Model of an ion on its first red and second blue sidebands: lowest level of a sector

A doublet (σz = ±1, σ₊ = σ₋† = |↑⟩⟨↓|) couples to an untruncated oscillator a. In units of a's quantum,
H = a†a + 0.25σz + (aσ₊ + a†σ₋) + 0.3(a†²σ₊ + a²σ₋).
Enclose the lowest energy E among the states that H connects to |0,↑⟩ (no quanta).

Bounds are rounded outwards (lower ones down, upper ones up). Gaps, misses and percentage errors come from the printed numbers.

a²σ₋ annihilates |0,↑⟩, and a†σ₋ and a†²σ₊ alternately generate |0,↑⟩, |1,↓⟩, |3,↑⟩, |4,↓⟩, |6,↑⟩, …. In this chain d(n) = ⟨n|H|n⟩ and β(n) = ⟨n−1|H|n⟩², counting sites from 0.
|3j,↑⟩: d(2j) = 3j + 0.25, β(2j) = 0.09(3j)(3j−1).
|3j+1,↓⟩: d(2j+1) = (3j+1) − 0.25 = 3j + 0.75, β(2j+1) = 3j+1.
Thus d = 0.25, 0.75, 3.25, 3.75, 6.25, 6.75, 9.25, 9.75, … and β = 0, 1, 0.54, 4, 2.7, 7, 6.48, 10, ….

For any weight q > 0, a link can lower the energy by at most qψ(n)² + (β/q)ψ(n−1)², by a completed square. So H ≥ diag R, with R(n) = d(n) − q(n) − β(n+1)/q(n+1) and q(0) = 0. The weights q(2j) = 0.8(3j) and q(2j+1) = 0.8(3j+1) give
R(2j) = 3j + 0.25 − 0.8(3j) − 1.25 = 0.6j − 1,
R(2j+1) = 3j + 0.75 − 0.8(3j+1) − 0.1125(3j+2) = 0.2625j − 0.275.
So R = −1, −0.275, −0.4, −0.0125, 0.2, … and E ≥ R(0) = −1.

Now keep sites 0 to 5 exact. Beyond site 5, R(n) ≥ R(7) = 0.5125 ≥ x = −0.608, so there the pivots of H − x, eliminated inwards by p(n) = d(n) − x − β(n+1)/p(n+1), are at least q(n). From q(6) = 7.2, rounding down:
p(5): 7.358 − 6.48/7.2 → 6.458
p(4): 6.858 − 7/6.458 → 5.774
p(3): 4.358 − 2.7/5.774 → 3.89
p(2): 3.858 − 4/3.89 → 2.829
p(1): 1.358 − 0.54/2.829 → 1.167
p(0): 0.858 − 1/1.167 → 0.001
All are positive, so E ≥ −0.608. The state ψ = (50, −43, 11, −6, 2, −1) has Σψ² = 4511 and Σdψ² = 625 + 1386.75 + 393.25 + 135 + 25 + 6.75 = 2571.75, and the links subtract 2(2150√1 + 473√0.54 + 66√4 + 12√2.7 + 2√7) ≥ 5309.1, so ⟨H⟩ ≤ (2571.75 − 5309.1)/4511 ≤ −0.606.

The coupling lowers the level by S = d(0) − E ≈ 0.857. Each row is a separate certificate, whose pivots keep more digits than the worked ones.
last site kept | lower (pivots) | upper (chain cut there) | gap/S | time
1 | −0.622 | −0.530 | 0.11 | 4 ms
2 | −0.614 | −0.586 | 0.033 | 5 ms
3 | −0.6081 | −0.6043 | 0.0044 | 5 ms
5 | −0.607316 | −0.607239 | 9.0e-5 | 4 ms
6 | −0.6073014 | −0.6072925 | 1.0e-5 | 5 ms
8 | −0.607299961 | −0.607299871 | 1.1e-7 | 5 ms

The bound −1 misses by 46% of S, of which 82% is ⟨R⟩ − R(0) and 18% the dropped squares. Uncertified, ⟨a†a⟩ ≈ 0.525 and ⟨σz⟩ ≈ 0.168.

Second-order perturbation theory about site 0 gives 0.25 − 1/0.5 ≈ −1.750, which is too low by 133% of S. Fourth order adds (1/0.5²)(1/0.5 − 0.54/3) ≈ 7.280, and the sum, 5.530, is too high by 716% of S.

With the couplings scaled by λ, new round weights, and the miss and S taken from each row's upper bound:
λ | bound from the least R | E | its miss/S
0.25 | 0.1250 | [0.1447, 0.1448] | 19%
0.5 | −0.0950 | [−0.0716, −0.0715] | 7.3%
1.5 | −2.75 | [−1.29, −1.28] | 96%
2 | −6.00 | [−2.63, −2.62] | 118%